Barta and Temple with polynomials for a Coulomb-plus-quadratic potential in a ball

(a) A particle in the unit ball, with ψ = 0 on the boundary, has H = −∇² + V with V = −2/r − 30r² (ħ²/2m = 1). E₀ is its lowest energy with angular momentum ℓ = 1. Enclose E₀.
(b) As in (a), with V = −3/r − 30r².
(c) As in (a), with V = −6/r − 30r².

Bounds are rounded outwards (lower ones down, upper ones up), the second level without V is rounded down, and energy variances are rounded up. Gaps and percentages come from the rounded numbers as printed.

(a) Writing ψ = rYf(r), with Y a spherical harmonic, makes f a radial function in 5 dimensions, with ∇²f = f″ + 4f′/r and weight r⁴.

If f > 0 inside, Barta's inequality gives E₀ ≥ inf U, where U = Hf/f.

For f = (1 − r)(1 + r/2) = 1 − r/2 − r²/2, Hf = 6 + r − 30r² + 15r³ + 15r⁴, and
  (1 − r)(2 + r)(U − 13/8) = 35/4 + 29r/8 − 467r²/8 + 30r³ + 30r⁴ = (r − 2/3)²(45/8 + 70r + 30r²) + 16(r − 5/8)² + r/72 ≥ 0
so E₀ ≥ 13/8 = 1.625.

Without V the second level of this sector is j² > 59, with j the second zero of the Bessel function of order 3/2. As for hydrogen, −(1/12)∇² − 2/r ≥ −(1/2)²/(1/12) = −3, which leaves 11/12 of the kinetic energy. As
  V + 2/r + 30 = 30 − 30r² = 30(1 − r²) ≥ 0
H's second level is E₁ ≥ 649/12 − 3 − 30 > 21 = ρ. If E₁ ≥ ρ, then (H − E₀)(H − ρ) ≥ 0, so a state of mean energy η < ρ and variance σ² gives Temple's bounds η − σ²/(ρ − η) ≤ E₀ ≤ η.

For f = 1 + r/2 − 3r² + 3r³/2, (H − 5)f = −4/r + 24 − 47r/2 − 18r² − 45r³/2 + 90r⁴ − 45r⁵. Averaging over the normalized measure, ⟨rⁿ⟩ = 5/(n + 5). Then
  ‖f‖² = ⟨1 + r − 23r²/4 + 21r⁴/2 − 9r⁵ + 9r⁶/4⟩ = 1 + 5/6 − 115/28 + 35/6 − 9/2 + 45/44 = 19/231
  (f, (H − 5)f) = ⟨−4/r + 22 + r/2 − 431r²/4 + 75r³ + 195r⁴/2 + 81r⁵/2 − 1305r⁶/4 + 270r⁷ − 135r⁸/2⟩ = −5 + 22 + 5/12 − 2155/28 + 375/8 + 325/6 + 81/4 − 6525/44 + 225/2 − 675/26 = −311/24024
  ‖(H − 5)f‖² = ⟨16/r² − 192/r + 764 − 984r − 527r²/4 − 954r³ + 12123r⁴/2 − 5580r⁵ − 2475r⁶/4 − 2430r⁷ + 10125r⁸ − 8100r⁹ + 2025r¹⁰⟩ = 80/3 − 240 + 764 − 820 − 2635/28 − 2385/4 + 6735/2 − 2790 − 1125/4 − 2025/2 + 50625/13 − 20250/7 + 675 = 473/1092
so η = 5 + (−311/24024)/(19/231) = 9569/1976 and σ² = (473/1092)/(19/231) − (311/1976)² < 5.25. Thus E₀ ≥ 9569/1976 − 5.25/(21 − 9569/1976) > 4.517.

So 4.517 ≤ E₀ ≤ 4.843, a gap of 1.6% of the kinetic energy (20.7). Numerically (uncertified) E₀ ≈ 4.7787. On the same scale the lower bounds 1.625 and 4.517 miss it by 15% and 1.3%, and the upper by 0.31%.

(b) For f = (1 − r)(1 + r/4) = 1 − 3r/4 − r²/4, Hf = 19/4 + 3r/4 − 30r² + 45r³/2 + 15r⁴/2, and
  (1 − r)(4 + r)(U − 2/15) = 277/15 + 17r/5 − 1798r²/15 + 90r³ + 30r⁴ = (r − 2/3)²(3067/84 + 130r + 30r²) + (507/140)(r − 92/117)² ≥ 0
so E₀ ≥ 2/15 > 0.13.

As for hydrogen, −(1/8)∇² − 3/r ≥ −(3/4)²/(1/8) = −9/2, which leaves 7/8 of the kinetic energy. As
  V + 3/r + 30 = 30 − 30r² = 30(1 − r²) ≥ 0
H's second level is E₁ ≥ 413/8 − 9/2 − 30 > 17 = ρ.

For f = 1 + r − 4r² + 2r³, (H − 3)f = −7/r + 34 − 27r − 24r² − 36r³ + 120r⁴ − 60r⁵. Averaging over the normalized measure, ⟨rⁿ⟩ = 5/(n + 5). Then
  ‖f‖² = ⟨1 + 2r − 7r² − 4r³ + 20r⁴ − 16r⁵ + 4r⁶⟩ = 1 + 5/3 − 5 − 5/2 + 100/9 − 8 + 20/11 = 19/198
  (f, (H − 3)f) = ⟨−7/r + 27 + 35r − 201r² + 116r³ + 126r⁴ + 156r⁵ − 612r⁶ + 480r⁷ − 120r⁸⟩ = −35/4 + 27 + 175/6 − 1005/7 + 145/2 + 70 + 78 − 3060/11 + 200 − 600/13 = 115/12012
  ‖(H − 3)f‖² = ⟨49/r² − 476/r + 1534 − 1500r − 399r² − 2832r³ + 11520r⁴ − 8832r⁵ − 1224r⁶ − 5760r⁷ + 18720r⁸ − 14400r⁹ + 3600r¹⁰⟩ = 245/3 − 595 + 1534 − 1250 − 285 − 1770 + 6400 − 4416 − 6120/11 − 2400 + 7200 − 36000/7 + 1200 = 103/231
so η = 3 + (115/12012)/(19/198) = 10719/3458 and σ² = (103/231)/(19/198) − (345/3458)² < 4.64. Thus E₀ ≥ 10719/3458 − 4.64/(17 − 10719/3458) > 2.76.

So 2.76 ≤ E₀ ≤ 3.10, a gap of 1.7% of the kinetic energy (20.6). Numerically (uncertified) E₀ ≈ 3.036. On the same scale the lower bounds 0.13 and 2.76 miss it by 14% and 1.3%, and the upper by 0.31%.

(c) For f = (1 − r)(1 − r/2) = 1 − 3r/2 + r²/2, Hf = 4 − 3r − 30r² + 45r³ − 15r⁴, and
  (2 − r)(1 − r)(U + 6) = 20 − 24r − 54r² + 90r³ − 30r⁴ = (r − 4/5)²[r(42 − 30r) + 126/5] + (36/5)(r − 11/15)² ≥ 0
so E₀ ≥ −6.

As for hydrogen, −(1/4)∇² − 6/r ≥ −(3/2)²/(1/4) = −9, which leaves 3/4 of the kinetic energy. As
  V + 6/r + 30 = 30 − 30r² = 30(1 − r²) ≥ 0
H's second level is E₁ ≥ 177/4 − 9 − 30 > 5 = ρ.

For f = 1 − 3r/2 + r²/2, (H + 2)f = 6 − 6r − 29r² + 45r³ − 15r⁴. Averaging over the normalized measure, ⟨rⁿ⟩ = 5/(n + 5). Then
  ‖f‖² = ⟨1 − 3r + 13r²/4 − 3r³/2 + r⁴/4⟩ = 1 − 5/2 + 65/28 − 15/16 + 5/36 = 23/1008
  (f, (H + 2)f) = ⟨6 − 15r − 17r² + 171r³/2 − 97r⁴ + 45r⁵ − 15r⁶/2⟩ = 6 − 25/2 − 85/7 + 855/16 − 485/9 + 45/2 − 75/22 = −37/11088
  ‖(H + 2)f‖² = ⟨36 − 72r − 312r² + 888r³ + 121r⁴ − 2430r⁵ + 2895r⁶ − 1350r⁷ + 225r⁸⟩ = 36 − 60 − 1560/7 + 555 + 605/9 − 1215 + 14475/11 − 1125/2 + 1125/13 = 5633/18018
so η = −2 + (−37/11088)/(23/1008) = −543/253 and σ² = (5633/18018)/(23/1008) − (37/253)² < 13.7. Thus E₀ ≥ −543/253 − 13.7/(5 + 543/253) > −4.07.

So −4.07 ≤ E₀ ≤ −2.14, a gap of 9.5% of the kinetic energy (20.3). Numerically (uncertified) E₀ ≈ −2.302. On the same scale the lower bounds −6.00 and −4.07 miss it by 18% and 8.7%, and the upper by 0.80%.